4 fermions (2 up, 2 down) with Coulomb and linear forces in 3D

In the 3D continuum (ħ = 1), 4 fermions (2 up, 2 down) have H = Σ pᵢ²/2 + Σ (−1/rᵢⱼ + rᵢⱼ/10), with 6 pairs. Bound the lowest energy E at zero total momentum.

Final and intermediate bounds are rounded outwards (lower ones down, upper ones up), with their coefficients rounded in the safe direction. Gaps come from the printed numbers.

1. Hall and Post's identity. At zero total momentum Σ pᵢ² = Σ (pᵢ − pⱼ)²/4, so H is 1/2 of a sum over pairs of h = −∇² − 2/r + r/5. Total spin at least 0 makes at least 3·4·2/8 = 3 of the 6 pairs triplets on average, and those are odd in r. Odd levels lie higher, so that least number is the worst case.

2. A Coulomb envelope. Positive powers of r are convex in 1/r, so they lie above their tangents, and −∇² − g/r ≥ −g²/(2ℓ + 2)² at angular momentum ℓ.
Touching at r = 0.9, h ≥ −∇² + 0.36 − 2.162/r ≥ 0.36 − 2.162²/4 ≥ −0.8086 for even pairs.
Touching at r = 2.5, h ≥ −∇² + 1 − 3.25/r ≥ 1 − 3.25²/16 ≥ 0.3398 for odd pairs.
So E ≥ (3/2)(−0.8086) + (3/2)·0.3398 ≥ −0.704.

3. Local energies. If φu > 0 and Q = r(h − ε)(φu)/φ ≥ 0, then h ≥ ε at that angular momentum, by Barta's inequality. The polynomial u is the series solution of Q = 0, cut off and rounded down.
Even pairs are lowest at ℓ = 0.
ε = −0.76, φ = exp(−1.3r): Q = −ru″ − (2 − 2.6r)u′ + (0.6 − 0.93r + 0.2r²)u.
Then u = 1 + 0.3r gives Q ≥ 0.03r − 0.079r² + 0.06r³ ≥ 0, as 0.079² ≤ 4·0.03·0.06.
ε = −0.735, φ = exp(−1.5r): Q = −ru″ − (2 − 3r)u′ + (1 − 1.515r + 0.2r²)u.
Then u = 1 + 0.5r + 0.0808r² gives Q ≥ 0.0002r + 0.0081r² − 0.02242r³ + 0.01616r⁴ ≥ 0, as 0.02242² ≤ 4·0.0081·0.01616.
ε = −0.7242, φ = exp(−1.7r): Q = −ru″ − (2 − 3.4r)u′ + (1.4 − 2.1658r + 0.2r²)u.
Then u = 1 + 0.7r + 0.199r² + 0.0263r³ gives Q ≥ 0.0002r + 0.00014r² + 0.01408r³ − 0.01717r⁴ + 0.00526r⁵ ≥ 0, as 0.01717² ≤ 4·0.01408·0.00526.
Odd pairs are lowest at ℓ = 1.
ε = 0.38, φ = r·exp(−r): Q = −ru″ − (4 − 2r)u′ + (2 − 1.38r + 0.2r²)u.
Then u = 1 + 0.5r gives Q ≥ 0.62r − 0.49r² + 0.1r³ ≥ 0, as 0.49² ≤ 4·0.62·0.1.
ε = 0.41, φ = r·exp(−1.2r): Q = −ru″ − (4 − 2.4r)u′ + (2.8 − 1.85r + 0.2r²)u.
Then u = 1 + 0.7r + 0.179r² gives Q ≥ 0.2654r² − 0.1912r³ + 0.0358r⁴ ≥ 0, as 0.1912² ≤ 4·0.2654·0.0358.
ε = 0.426, φ = r·exp(−1.4r): Q = −ru″ − (4 − 2.8r)u′ + (3.6 − 2.386r + 0.2r²)u.
Then u = 1 + 0.9r + 0.337r² + 0.0640r³ gives Q ≥ 0.004r + 0.001r² + 0.1439r³ − 0.08531r⁴ + 0.0128r⁵ ≥ 0, as 0.08531² ≤ 4·0.1439·0.0128.
The first polynomials give E ≥ (3/2)(−0.76) + (3/2)·0.38 = −0.57, and the last E ≥ (3/2)(−0.7242) + (3/2)·0.426 ≥ −0.448.

4. A trial state. Fill the unit oscillator's orbitals, labelled by Cartesian quanta: (0,0,0) (1,0,0) for both spins. The pair distribution follows from the form factors ⟨a|e^(ik·r)|b⟩, quoted without e^(−x/2), where x = k²/2. Each mode contributes the Laguerre polynomial Lₙ(y) on the diagonal, and the squared modulus (m!/n!)y^(n−m)[Lₘ^(n−m)(y)]² between m < n quanta, with y half the square of that component of k. The squared form factors between different orbitals average to x/3 for (0,0,0)(1,0,0).
Averaged over directions, the square of the diagonal form factors' sum is 16 − 16x/3 + 0.8x².
Exchange removes the sum of all squared moduli, 2 + x²/5 (each spin).
Halving the rest, Σ⟨e^(ik·rᵢⱼ)⟩ = (6 − 8x/3 + x²/5)e^(−x). By Fourier transformation, xʲe^(−x) adds to ⟨rˢ⟩ the Gaussian's value times (−s/2)(1 − s/2)…(j − 1 − s/2).
In Σ⟨1/rᵢⱼ⟩ the powers of x count as 1, 1/2, 3/4 times √(2/π), which gives (6 − 4/3 + 0.15)·√(2/π) ≥ 3.8431.
In Σ⟨rᵢⱼ⟩ the powers of x count as 1, −1/2, −1/4 times 2√(2/π), which gives (6 + 4/3 − 0.05)·2√(2/π) ≤ 11.623.
No particle can lose a quantum, so the centre of mass is in its ground state, and the relative motion has the oscillator energy 2 + 9/2 = 13/2, half of it kinetic.

5. The upper bound. Stretching that state by t gives ⟨H⟩ ≤ 13/(4t²) − 3.8431/t + 1.1623t. At t = 1.2, E ≤ 0.450.

Result: −0.448 ≤ E ≤ 0.450. Relative to the trial state's kinetic energy, (13/4)/1.2² ≈ 2.26, the gaps are 51.1% (Coulomb envelope), 45.1% (first polynomial) and 39.7% (last polynomial). The pair's numerical solution, which guided each ε, would give −0.416 (uncertified).

Second case. 4 fermions (2 up, 2 down) have H = Σ pᵢ²/2 + Σ (−1/rᵢⱼ + rᵢⱼ/4), with 6 pairs.

1. Hall and Post's identity. At zero total momentum Σ pᵢ² = Σ (pᵢ − pⱼ)²/4, so H is 1/2 of a sum over pairs of h = −∇² − 2/r + r/2. Total spin at least 0 makes at least 3·4·2/8 = 3 of the 6 pairs triplets on average, and those are odd in r.

2. A Coulomb envelope.
Touching at r = 0.8, h ≥ −∇² + 0.8 − 2.32/r ≥ 0.8 − 2.32²/4 = −0.5456 for even pairs.
Touching at r = 2, h ≥ −∇² + 2 − 4/r ≥ 2 − 4²/16 = 1 for odd pairs.
So E ≥ (3/2)(−0.5456) + (3/2) ≥ 0.681.

3. Local energies.
Even pairs are lowest at ℓ = 0.
ε = −0.43, φ = exp(−1.5r): Q = −ru″ − (2 − 3r)u′ + (1 − 1.82r + 0.5r²)u.
Then u = 1 + 0.5r gives Q ≥ 0.18r − 0.41r² + 0.25r³ ≥ 0, as 0.41² ≤ 4·0.18·0.25.
ε = −0.377, φ = exp(−1.8r): Q = −ru″ − (2 − 3.6r)u′ + (1.6 − 2.863r + 0.5r²)u.
Then u = 1 + 0.8r + 0.2161r² gives Q ≥ 0.0004r + 0.11128r² − 0.21870r³ + 0.10805r⁴ ≥ 0, as 0.21870² ≤ 4·0.11128·0.10805.
ε = −0.366, φ = exp(−2.1r): Q = −ru″ − (2 − 4.2r)u′ + (2.2 − 4.044r + 0.5r²)u.
Then u = 1 + 1.1r + 0.4993r² + 0.1120r³ gives Q ≥ 0.0002r + 0.00018r² + 0.18843r³ − 0.20328r⁴ + 0.056r⁵ ≥ 0, as 0.20328² ≤ 4·0.18843·0.056.
Odd pairs are lowest at ℓ = 1.
ε = 1.07, φ = r·exp(−1.3r): Q = −ru″ − (4 − 2.6r)u′ + (3.2 − 2.76r + 0.5r²)u.
Then u = 1 + 0.8r gives Q ≥ 1.88r − 1.71r² + 0.4r³ ≥ 0, as 1.71² ≤ 4·1.88·0.4.
ε = 1.12, φ = r·exp(−1.5r): Q = −ru″ − (4 − 3r)u′ + (4 − 3.37r + 0.5r²)u.
Then u = 1 + r + 0.36r² gives Q ≥ 0.03r + 0.73r² − 0.714r³ + 0.18r⁴ ≥ 0, as 0.714² ≤ 4·0.73·0.18.
ε = 1.16, φ = r·exp(−1.8r): Q = −ru″ − (4 − 3.6r)u′ + (5.2 − 4.4r + 0.5r²)u.
Then u = 1 + 1.3r + 0.704r² + 0.194r³ gives Q ≥ 0.0176r² + 0.6564r³ − 0.5016r⁴ + 0.097r⁵ ≥ 0, as 0.5016² ≤ 4·0.6564·0.097.
The first polynomials give E ≥ (3/2)(−0.43) + (3/2)·1.07 = 0.96, and the last E ≥ (3/2)(−0.366) + (3/2)·1.16 = 1.191.

4. A trial state. As in the last case.

5. The upper bound. Stretching that state by t gives ⟨H⟩ ≤ 13/(4t²) − 3.8431/t + 2.9058t. At t = 0.98, E ≤ 2.311.

Result: 1.191 ≤ E ≤ 2.311. Relative to the trial state's kinetic energy, (13/4)/0.98² ≈ 3.38, the gaps are 48.2% (Coulomb envelope), 40.0% (first polynomial) and 33.1% (last polynomial). The pair's numerical solution would give 1.275 (uncertified).